Two qubits, and two modes with anisotropic and transverse coupling

With Pauli matrices X, Y, Z and untruncated oscillators a and b, in units of a's quantum,
H = Z₁ + Z₂ + a†a + b†b + [(0.6(X₁ + X₂) − 0.3i(Y₁ + Y₂))a† + h.c.] + 0.3X₂(b + b†).
Bound the ground energy E from below, by sums of squares and by constraints on the ground state's moments.

Bounds are rounded outwards (lower ones down, upper ones up). Gaps and percentages come from the printed numbers, unless stated otherwise.

H is real and commutes with Z₁Z₂(−1)^(a†a + b†b). A Ritz state with up to 12 quanta gives E ≤ −2.23975569, which is S ≈ 0.240 below the uncoupled level at −2.000. Dropping the squares A†A with A = 0.6(X₁ + X₂) − 0.3i(Y₁ + Y₂) + a and A†A with A = 0.3X₂ + b leaves −0.99 + 0.64(Z₁ + Z₂) − 0.72X₁X₂ − 0.18Y₁Y₂, so E ≥ −2.3793, a gap of 0.58 S.

Any other squares A†A may be dropped too, if what remains acts on the qubits alone. Letting A combine a, a†, b, b† and qubit operators of the same symmetry gives −2.2634, closing 83% of that gap. Further terms in A, the best pair first, with the runners-up in brackets:
X₁X₂a and X₁X₂a†: −2.2495, 93% closed (in their place, the pair with Z₁Z₂a would reach about −2.2504 and that with Y₁Y₂a −2.2523).
Z₂b and Z₂b†: −2.2466, 95% closed (in their place, the pair with Z₁Z₂b would reach about −2.2471 and that with iX₁Y₂b −2.2471).
Z₁a and Z₁a†: −2.2462, 95% closed (in their place, the pair with iY₁X₂a would reach about −2.2462 and that with iX₁Y₂a −2.2464).
iX₁Y₂a and iX₁Y₂a†: −2.2448, 96% closed (in their place, the pair with Z₂a would reach about −2.2456 and that with X₁X₂b −2.2461).

Pruned and rounded, such a certificate is H = R + Σ Qᵢⱼvᵢ†vⱼ, with Q positive semidefinite and given by its lower triangle:
v = (X₁, X₂, iY₂, Z₁X₂, a, a†, b, b†, X₁X₂a, X₁X₂a†),
Q = [0.003; 0.05, 1.437; −0.016, −0.479, 0.331; 0.018, 0.477, 0.016, 0.348; 0.025, 0.6, −0.345, 0.053, 0.489; −0.002, −0.02, −0.045, −0.053, −0.008, 0.04; −0.002, 0.243, −0.054, 0.016, −0.012, −0.049, 0.989; 0.002, 0.057, −0.054, −0.016, 0.049, 0.012, 0, 0.011; 0.018, 0.568, −0.046, 0.351, 0.034, −0.006, 0.012, −0.002, 0.438; 0.002, 0.009, 0.046, 0.051, 0.006, −0.034, 0.002, −0.012, 0.008, 0.033].
Expanding reproduces H's terms with oscillators, for example:
X₁a: 0.025 − 0.002 + 0.568 + 0.009 = 0.6
iY₁a: 0.351 − 0.051 = 0.3
X₂a: 0.018 + 0.002 + 0.6 − 0.02 = 0.6
iY₂a: 0.345 − 0.045 = 0.3
X₂b: 0.243 + 0.057 = 0.3
a†a: 0.489 + 0.04 + 0.438 + 0.033 = 1
b†b: 0.989 + 0.011 = 1
X₁b: −0.002 + 0.002 = 0
iY₂b: 0.054 − 0.054 = 0
X₁Z₂a: 0.046 − 0.046 = 0
What remains is R = −2.203 + 0.046Z₁ + 0.042Z₂ − 0.032(X₁X₂ − Z₁Z₂), whose lowest eigenvalue gives E ≥ −2.268. This short version closes 80% of the first gap.

Allowing every A that is linear in the oscillators is the same as minimizing ⟨H⟩ over moments of degree 2 with all ⟨A†A⟩ ≥ 0, and gives −2.2444. An eigenstate also has ⟨[H, O]⟩ = 0, which that optimum violates. Of the most violated cases, these four gain most, with shares from unrounded bounds:
[H, Z₁X₂a] = −0.6Z₁ + 0.3(X₁X₂ − Z₁Z₂) − 0.6iY₁X₂ − Z₁X₂a + 2iZ₁Y₂a − 0.6(X₁X₂a² − X₁X₂a†a − Z₁Z₂a² + Z₁Z₂a†a) − 1.2i(Y₁X₂a² + Y₁X₂a†a) has the mean −0.069. Imposed alone, it closes 46% of what is left.
[H, X₁Z₂a] = −0.6Z₂ + 0.3(X₁X₂ − Z₁Z₂) − 0.6iX₁Y₂ − X₁Z₂a + 2iY₁Z₂a − 0.6(X₁X₂a² − X₁X₂a†a − Z₁Z₂a² + Z₁Z₂a†a) − 1.2i(X₁Y₂a² + X₁Y₂a†a) − 0.6i(X₁Y₂ab + X₁Y₂b†a) has the mean −0.081. Imposed alone, it closes 40% of what is left.
[H, X₁a] = −0.6 − 0.3Z₁ − 0.6X₁X₂ + 0.3iX₁Y₂ − X₁a + 2iY₁a + 0.6(Z₁a² − Z₁a†a) has the mean −0.023. Imposed alone, it closes 9.4% of what is left.
[H, iY₁a] = −0.3 − 0.6Z₁ − 0.6iY₁X₂ − 0.3Y₁Y₂ + 2X₁a − iY₁a − 1.2(Z₁a² + Z₁a†a) has the mean 0.071. Imposed alone, it closes 8.0% of what is left.
A ground state has ⟨O†[H, O]⟩ ≥ 0 as well, since O cannot lower its energy. The cases that limit the fourth moments are
O = a²: ⟨1.2(X₁a†²a + X₂a†²a) − 0.6i(Y₁a†²a + Y₂a†²a) + 2a†²a²⟩ ≤ 0.
O = ab: ⟨0.3X₂a†b†a + 0.6(X₁a†b†b + X₂a†b†b) − 0.3i(Y₁a†b†b + Y₂a†b†b) + 2a†b†ab⟩ ≤ 0.
O = b²: ⟨0.6X₂b†²b + 2b†²b²⟩ ≤ 0.

In the table O runs over the products whose commutator fits the degree, and ⟨Oᵢ†[H, Oⱼ]⟩ is a positive matrix.
constraints | moments | lower bound | gap/S | time
degree 2: squares | 65 | −2.2444 | 0.019 | 20 ms
and [H, O] | 65 | −2.24028 | 0.0022 | 30 ms
and O†[H, O] | 65 | −2.24028 | 0.0022 | 50 ms
degree 4: squares alone | 291 | −2.2444 | 0.019 | 0.3 s
and O†[H, O] for O = a², ab, b² | 291 | −2.24002 | 0.0011 | 0.2 s
and [H, O] | 291 | −2.239786 | 1.3e-4 | 0.3 s
and O†[H, O] | 291 | −2.23975571* | 8.3e-8 | 1 s
*Proved, but the solver was too inaccurate to tell whether these constraints give more.
Squares of degree 4 alone gain nothing, as their quartic terms cannot cancel. The solver's residuals are bounded with the ground state's ‖aᵏψ‖ ≤ 1.8ᵏ and ‖bᵏψ‖ ≤ 0.3ᵏ, which follow from taking those powers for O. Maximizing ⟨H⟩ under the last row's constraints gives E ≤ −2.2397476 with no trial state.

With ⟨H⟩ held below the Ritz bound, the sixth row encloses these moments of the equal mixture of ground states:
moment | first row's optimum (uncertified) | proved
⟨Z₁⟩ | −0.782 | [−0.793, −0.791]
⟨Z₂⟩ | −0.747 | [−0.759, −0.756]
⟨X₁a⟩ | −0.553 | [−0.530, −0.527]
⟨iY₁a⟩ | 0.110 | [0.1161, 0.1169]
⟨X₂a⟩ | −0.576 | [−0.548, −0.545]
⟨iY₂a⟩ | 0.109 | [0.1108, 0.1116]
⟨X₂b⟩ | −0.190 | [−0.1864, −0.1860]
⟨a²⟩ | 0.743 | [0.711, 0.715]
⟨a†a⟩ | 0.575 | [0.528, 0.532]